(s + p)⊗t₁ᵤ pseudo-Jahn–Teller model: lowest level of a sector

A level |s⟩ (σz = −1) and three degenerate levels |i⟩ (σz = +1) are mixed by three degenerate vibrations aᵢ. Their number of quanta, N = Σaᵢ†aᵢ, has no cut-off, and in units of one quantum
H = N + 0.1σz + 0.2Σᵢ(|s⟩⟨i| + |i⟩⟨s|)(aᵢ + aᵢ†).
Enclose the lowest energy E among the states that H connects to |s⟩ with no quanta.

Bounds are rounded outwards (lower ones down, upper ones up). Gaps, misses and percentage errors come from the printed numbers.

Rotations and reflections leave one state for each N: (Σaᵢ†²)ʲ on the starting state for N = 2j, and Σaᵢ†|i⟩⟨s| on that for N = 2j+1. Raising an |s⟩ state gives Σaᵢaᵢ† = N + 3 as the squared norm, and lowering it gives N. In this chain d(n) = ⟨n|H|n⟩ and β(n) = ⟨n−1|H|n⟩², counting sites from 0.
d(2j) = 2j − 0.1, β(2j) = 0.04(2j).
d(2j+1) = (2j+1) + 0.1 = 2j + 1.1, β(2j+1) = 0.04(2j+3).
Thus d = −0.1, 1.1, 1.9, 3.1, 3.9, 5.1, 5.9, 7.1, … and β = 0, 0.12, 0.08, 0.2, 0.16, 0.28, 0.24, 0.36, ….

For any weight q > 0, a link can lower the energy by at most qψ(n)² + (β/q)ψ(n−1)², by a completed square. So H ≥ diag R, with R(n) = d(n) − q(n) − β(n+1)/q(n+1) and q(0) = 0. The weights q(2j) = 0.4(2j) and q(2j+1) = 0.4(2j+3) give
R(2j) = 2j − 0.1 − 0.4(2j) − 0.1 = 1.2j − 0.2,
R(2j+1) = 2j + 1.1 − 0.4(2j+3) − 0.1 = 1.2j − 0.2.
So R = −0.2, −0.2, 1, 1, 2.2, … and E ≥ R(0) = −0.2.

Now keep sites 0 to 3 exact. For the tail, q(2j) = 0.64(2j) and q(2j+1) = 0.64(2j+3) give
R(2j) = 2j − 0.1 − 0.64(2j) − 0.0625 = 0.72j − 0.1625,
R(2j+1) = 2j + 1.1 − 0.64(2j+3) − 0.0625 = 0.72j − 0.8825.
Beyond site 3, R(n) ≥ R(5) = 0.5575 ≥ x = −0.1957, so there the pivots of H − x, eliminated inwards by p(n) = d(n) − x − β(n+1)/p(n+1), are at least q(n). From q(4) = 2.56, rounding down:
p(3): 3.2957 − 0.16/2.56 → 3.2332
p(2): 2.0957 − 0.2/3.2332 → 2.0338
p(1): 1.2957 − 0.08/2.0338 → 1.2563
p(0): 0.0957 − 0.12/1.2563 → 0.0001
All are positive, so E ≥ −0.1957. The state ψ = (50, −14, 2) has Σψ² = 2700 and Σdψ² = −250 + 215.6 + 7.6 = −26.8, and the links subtract 2(700√0.12 + 28√0.08) ≥ 500.81, so ⟨H⟩ ≤ (−26.8 − 500.81)/2700 ≤ −0.1954.

The coupling lowers the level by S = d(0) − E ≈ 0.0955. Each row is a separate certificate, whose pivots keep more digits than the worked ones.
last site kept | lower (pivots) | upper (chain cut there) | gap/S | time
1 | −0.1972 | −0.1928 | 0.046 | 3 ms
2 | −0.195528 | −0.195445 | 8.7e-4 | 3 ms
3 | −0.1955271 | −0.1955254 | 1.8e-5 | 3 ms
4 | −0.195526422 | −0.195526405 | 1.8e-7 | 3 ms

The bound −0.2 misses by 4.7% of S, of which 37% is ⟨R⟩ − R(0) and 63% the dropped squares. Uncertified, ⟨N⟩ ≈ 0.0734 and ⟨σz⟩ ≈ −0.859.

Second-order perturbation theory about site 0 gives −0.1 − 0.12/1.2 ≈ −0.2000, which is too low by 4.7% of S. Fourth order adds (0.12/1.2²)(0.12/1.2 − 0.08/2) ≈ 0.0050, and the sum, −0.1950, is too high by 0.55% of S.

With the couplings scaled by λ, new round weights, and the miss and S taken from each row's upper bound:
λ | bound from the least R | E | its miss/S
0.25 | −0.1062500 | [−0.1062307, −0.1062306] | 0.31%
0.5 | −0.125000 | [−0.124697, −0.124696] | 1.2%
1.5 | −0.3250 | [−0.3049, −0.3048] | 9.9%
2 | −0.5000 | [−0.4447, −0.4446] | 16%
3 | −0.8200 | [−0.7915, −0.7914] | 4.1%